Lattice gas on the triangular bilayer, with a hard core, V₂, V₃ and V₄

The infinite triangular bilayer consists of the integer points (x, y, z) with z = 0 or 1, with metric R² = x² + xy + y² + z². Each site has an occupation n = 0 or 1, and H = Σ V nᵢnⱼ, counting each pair once, with couplings labelled by symmetry class. No two particles may form a pair of class 1 or 1′.

class | R² | example | pairs per site
1 | 1 | (0,0,0) to (1,0,0), Δz = 0 | 3
1′ | 1 | (0,0,0) to (0,0,1), Δz = ±1 | 1/2
2 | 2 | (0,0,0) to (1,0,1) | 3
3 | 3 | (0,0,0) to (1,1,0) | 3
4 | 4 | (0,0,0) to (2,0,0), Δz = 0 | 3

Bound the least energy per site E₀ at each density θ from 0 to close packing, for (V₂, V₃, V₄) = (8, 6, 3), (10, 5, 3), (3, 1, 1) and (12, 6, 1).

With spatial averages θ = ⟨n⟩ and P = ⟨nᵢnⱼ⟩, the energy per site is E = 3V₂P₂ + 3V₃P₃ + 3V₄P₄. An inequality that holds in every state of a small cluster can be averaged over all the cluster's symmetry images. That makes it a linear constraint on these moments in any configuration, periodic or not. Below, a, b, c, … are the values on a cluster's sites, in order, and brackets give the classes of their pairs. Coexisting domains of two structures attain the chord between their points (θ, E). Kanamori's method proves a chord to be E₀ by writing E minus the chord as a sum of nonnegative terms.

For (8, 6, 3), E = 24P₂ + 18P₃ + 9P₄. A search of periodic cells suggests these structures, with moments (θ, P₂, P₃, P₄):
I: the empty lattice; (0, 0, 0, 0); E = 0
II: particles only where 2x − y + 4z ≡ 0 mod 8 (16-site cell); (1/8, 0, 0, 0); E = 0
III: particles only where x − y + 3z ≡ 0 mod 6 (12-site cell); (1/6, 0, 1/18, 0); E = 1
IV: particles only where x − y + 2z ≡ 0 mod 5 (10-site cell); (1/5, 1/30, 1/15, 0); E = 2
V: particles only at (0,0,0), (1,1,1), with periods (2,0,0), (0,2,0) (8-site cell); (1/4, 1/12, 0, 1/4); E = 17/4
VI: particles only where x − y + z ≡ 0 mod 3 (6-site cell); (1/3, 1/6, 1/3, 0); E = 10

Chord I–II is exact, as E = 24P₂ + 18P₃ + 9P₄ ≥ 0.
On the 8-site cluster a (0,−1,0), b (1,−1,0), c (−1,0,0), d (0,0,0), e (1,0,0), f (−1,1,0), g (0,1,0), k (0,0,1) [ab, ac, ad, bd, be, cd, cf, de, df, dg, dk, eg, fg excluded; ak, bk, ck, ek, fk, gk in class 2; ae, af, bc, bg, cg, ef in 3; ag, bf, ce in 4], the integer N = a+b+c+d+e+f+g+k has ⟨N⟩ = 8θ and ⟨N²⟩ = 8θ + 12P₂ + 12P₃ + 6P₄, so (N−1)(N−2) ≥ 0 gives L₁ = 1 − 8θ + 6P₂ + 6P₃ + 3P₄ ≥ 0.
Chord II–III is exact, as E − (24θ − 3) = 3L₁ + 6P₂ ≥ 0.
On the 6-site cluster a (0,0,0), b (1,0,0), c (0,1,0), d (0,0,1), e (1,0,1), f (0,1,1) [ab, ac, ad, bc, be, cf, de, df, ef excluded; ae, af, bd, bf, cd, ce in 2], N = a+b+c+d+e+f has ⟨N⟩ = 6θ and ⟨N²⟩ = 6θ + 12P₂, so (N−1)(N−2) ≥ 0 gives L₂ = 1 − 6θ + 6P₂ ≥ 0.
Chord III–IV is exact, as E − (30θ − 4) = 3L₁ + L₂ ≥ 0.
On the centred hexagon a (1,0,0), b (2,0,0), c (0,1,0), d (1,1,0), e (2,1,0), f (0,2,0), g (1,2,0) [ab, ac, ad, bd, be, cd, cf, de, df, dg, eg, fg excluded; ae, af, bc, bg, cg, ef in 3; ag, bf, ce in 4], N = a+b+c+d+e+f+g has ⟨N⟩ = 7θ and ⟨N²⟩ = 7θ + 12P₃ + 6P₄, so (N−1)(N−2) ≥ 0 gives L₃ = 1 − 7θ + 6P₃ + 3P₄ ≥ 0.
Chord IV–V is exact, as E − (45θ − 7) = 4L₂ + 3L₃ ≥ 0.
On a (0,0,0), b (1,0,0), c (2,0,0), d (0,1,0), e (1,1,0) [ab, ad, bc, bd, be, ce, de excluded; ae, cd in 3; ac in 4], N = a+b+c+d+e has ⟨N⟩ = 5θ and ⟨N²⟩ = 5θ + 4P₃ + 2P₄, so (N−1)(N−2) ≥ 0 gives L₄ = 1 − 5θ + 2P₃ + P₄ ≥ 0.
Chord V–VI is exact, as E − (69θ − 13) = 4L₂ + 9L₄ ≥ 0.
On (0,0,0), (0,1,0), (1,0,1) [ab excluded; ac, bc in 2], (a+b−c)(a+b−c−1) ≥ 0 gives L₅ = θ − 2P₂ ≥ 0.
Also 1/3 − θ = (1/3)L₂ + L₅, so VI is close-packed.

So at chemical potential μ the ground state has θ = 1/8 for 0 < μ < 24, θ = 1/6 for 24 < μ < 30, θ = 1/5 for 30 < μ < 45 and θ = 1/4 for 45 < μ < 69. A linear program at fixed θ also bounds E₀, starting from the range that the one-site moment leaves each term alone (Fréchet's inequalities). The table gives its bound at the θ of II, III, IV, V and VI as larger clusters are admitted, and the worst gap there, relative to |E| = 10 of VI.

θ | 1/8 | 1/6 | 1/5 | 1/4 | 1/3 | gap
each term alone (Fréchet) | 0 | 0 | 0 | 0 | 0 | 100%
plus L on ≤ 3 sites | 0 | 0 | 0 | 0 | 0 | 100%
plus L on ≤ 5 sites | 0 | 0 | 0 | 9/4 | 6 | 40%
plus L on ≤ 6 sites | 0 | 0 | 4/5 | 17/4 | 10 | 12%
plus L on ≤ 7 sites | 0 | 1/2 | 2 | 17/4 | 10 | 5.0%
plus L on ≤ 8 sites | 0 | 1 | 2 | 17/4 | 10 | 0

For (10, 5, 3), E = 30P₂ + 15P₃ + 9P₄. The candidates are:
I: θ = 0, E = 0
II: θ = 1/8, E = 0
III: θ = 1/6, E = 5/6
IV: θ = 1/5, E = 2
VII: particles only where x − y + 2z ≡ 0 mod 4 (8-site cell); (1/4, 1/12, 1/12, 1/12); E = 9/2
VI: θ = 1/3, E = 10

Chord I–II is exact, as E = 30P₂ + 15P₃ + 9P₄ ≥ 0.
Chord II–III is exact, as E − (20θ − 5/2) = (5/2)L₁ + 15P₂ + (3/2)P₄ ≥ 0.
Chord III–IV is exact, as E − (35θ − 5) = (5/2)L₁ + (5/2)L₂ + (3/2)P₄ ≥ 0.
On a (0,0,0), b (1,0,0), c (2,0,0), d (0,1,0), e (1,1,0), f (0,2,0) [ab, ad, bc, bd, be, ce, de, df, ef excluded; ae, bf, cd in 3; ac, af, cf in 4], N = a+b+c+d+e+f has ⟨N⟩ = 6θ and ⟨N²⟩ = 6θ + 6P₃ + 6P₄, so (N−1)(N−2) ≥ 0 gives L₆ = 1 − 6θ + 3P₃ + 3P₄ ≥ 0.
Chord IV–VII is exact, as E − (50θ − 8) = 5L₂ + 2L₃ + L₆ ≥ 0.
Chord VII–VI is exact, as E − (66θ − 12) = 5L₂ + 6L₄ + L₆ ≥ 0.
So θ = 1/8 for 0 < μ < 20, θ = 1/6 for 20 < μ < 35, θ = 1/5 for 35 < μ < 50 and θ = 1/4 for 50 < μ < 66. At θ = 1/3 the linear program's bound, with Fréchet's inequalities always kept, drops from 10 to 5 without L₂ and 26/3 without L₄. No other single L matters there.

For (3, 1, 1), E = 9P₂ + 3P₃ + 3P₄. The candidates are:
I: θ = 0, E = 0
II: θ = 1/8, E = 0
III: θ = 1/6, E = 1/6
IV: θ = 1/5, E = 1/2
VI: θ = 1/3, E = 5/2

Chord I–II is exact, as E = 9P₂ + 3P₃ + 3P₄ ≥ 0.
Chord II–III is exact, as E − (4θ − 1/2) = (1/2)L₁ + 6P₂ + (3/2)P₄ ≥ 0.
Chord III–IV is exact, as E − (10θ − 3/2) = (1/2)L₁ + L₂ + (3/2)P₄ ≥ 0.
Chord IV–VI is exact, as E − (15θ − 5/2) = (3/2)L₂ + L₆ ≥ 0.
So θ = 1/8 for 0 < μ < 4, θ = 1/6 for 4 < μ < 10 and θ = 1/5 for 10 < μ < 15. At θ = 1/3 the linear program's bound drops from 5/2 to 1 without L₂. No other single L matters there.

For (12, 6, 1), E = 36P₂ + 18P₃ + 3P₄. The candidates are:
I: θ = 0, E = 0
II: θ = 1/8, E = 0
III: θ = 1/6, E = 1
VIII: particles only where 2x − y + 5z ≡ 0, 4 mod 10 (20-site cell); (1/5, 1/30, 1/30, 1/15); E = 2
V: θ = 1/4, E = 15/4
VI: θ = 1/3, E = 12

Chord I–II is exact, as E = 36P₂ + 18P₃ + 3P₄ ≥ 0.
On a (1,−1,0), b (0,0,0), c (1,0,0), d (2,0,0), e (0,1,0), f (1,1,0), g (1,−1,1), k (0,0,1), l (1,0,1), m (2,0,1), o (0,1,1), p (1,1,1), add these lines, whose means follow the arrows:
  −(b + c + e + f + k + l + o + p) → −8θ
  ak + bg + bl + bo + ck + co + cp + dp + ek + el + ep + fl + fm + fo → 14P₂
  ae + bf + de + go + kp + mo → 6P₃
  bp + fk − (am + dg) → 0, in a further class 4′, with R² = 4
Over 125 allowed states the least sum is −1, so L₇ = 1 − 8θ + 14P₂ + 6P₃ ≥ 0.
Chord II–III is exact, as E − (24θ − 3) = L₁ + 2L₇ + 2P₂ ≥ 0.
On a (1,−1,0), b (2,−1,0), c (0,0,0), d (1,0,0), e (2,0,0), f (0,1,0), g (1,1,0), k (1,−1,1), l (0,0,1), m (1,0,1), o (2,0,1), p (0,1,1), add:
  −o − 2l − 3(b + g + k + p) − 4(a + f) − 5(c + d + m) → −38θ
  5(ck + cm + cp) + 4(am + fm) + 3(bm + dk + dp + gm) + 2(al + dl + fl) + bk + bo + do + go + gp → 46P₂
  5kp + 4af + 3(bc + bg + cg) + 2(ae + ef) + ko + op → 24P₃
  2(ag + bf) → 4P₄
  2(ap + fk) − 2(ek + ep) → 0, in class 4′
  bp + co + gk − 3el → 0, in a further class 5, with R² = 5
Over 145 allowed states the least sum is −5, so L₈ = 5 − 38θ + 46P₂ + 24P₃ + 4P₄ ≥ 0.
Chord III–VIII is exact, as E − (30θ − 4) = (1/4)L₂ + (3/4)L₈ ≥ 0.
On a (0,0,0), b (1,0,0), c (2,0,0), d (0,1,0), e (1,1,0), f (1,−1,1), g (0,0,1), k (1,0,1), l (0,1,1), add:
  −(a + b + d + e + g + k + l) → −7θ
  af + ak + al + bg + bl + dg + dk + ek + el → 9P₂
  ae + cd + fl → 3P₃
  eg − cf → 0, in class 4′
Over 46 allowed states the least sum is −1, so L₉ = 1 − 7θ + 9P₂ + 3P₃ ≥ 0.
Chord VIII–V is exact, as E − (35θ − 5) = L₃ + 4L₉ ≥ 0.
On (0,0,0), (2,0,0), (0,1,0) [ac excluded; bc in 3; ab in 4], (a−b+c)(a−b+c−1) ≥ 0 gives L₁₀ = θ − P₃ − P₄ ≥ 0.
Chord V–VI is exact, as E − (99θ − 21) = 6L₂ + 15L₄ + 12L₁₀ ≥ 0.
So θ = 1/8 for 0 < μ < 24, θ = 1/6 for 24 < μ < 30, θ = 1/5 for 30 < μ < 35 and θ = 1/4 for 35 < μ < 99. At θ = 1/3 the linear program's bound drops from 12 to 22/3 without L₂, 26/3 without L₄ and 10 without L₁₀. No other single L matters there.

The searches whose results were kept took 0.2 s, with candidate clusters and inequalities already listed.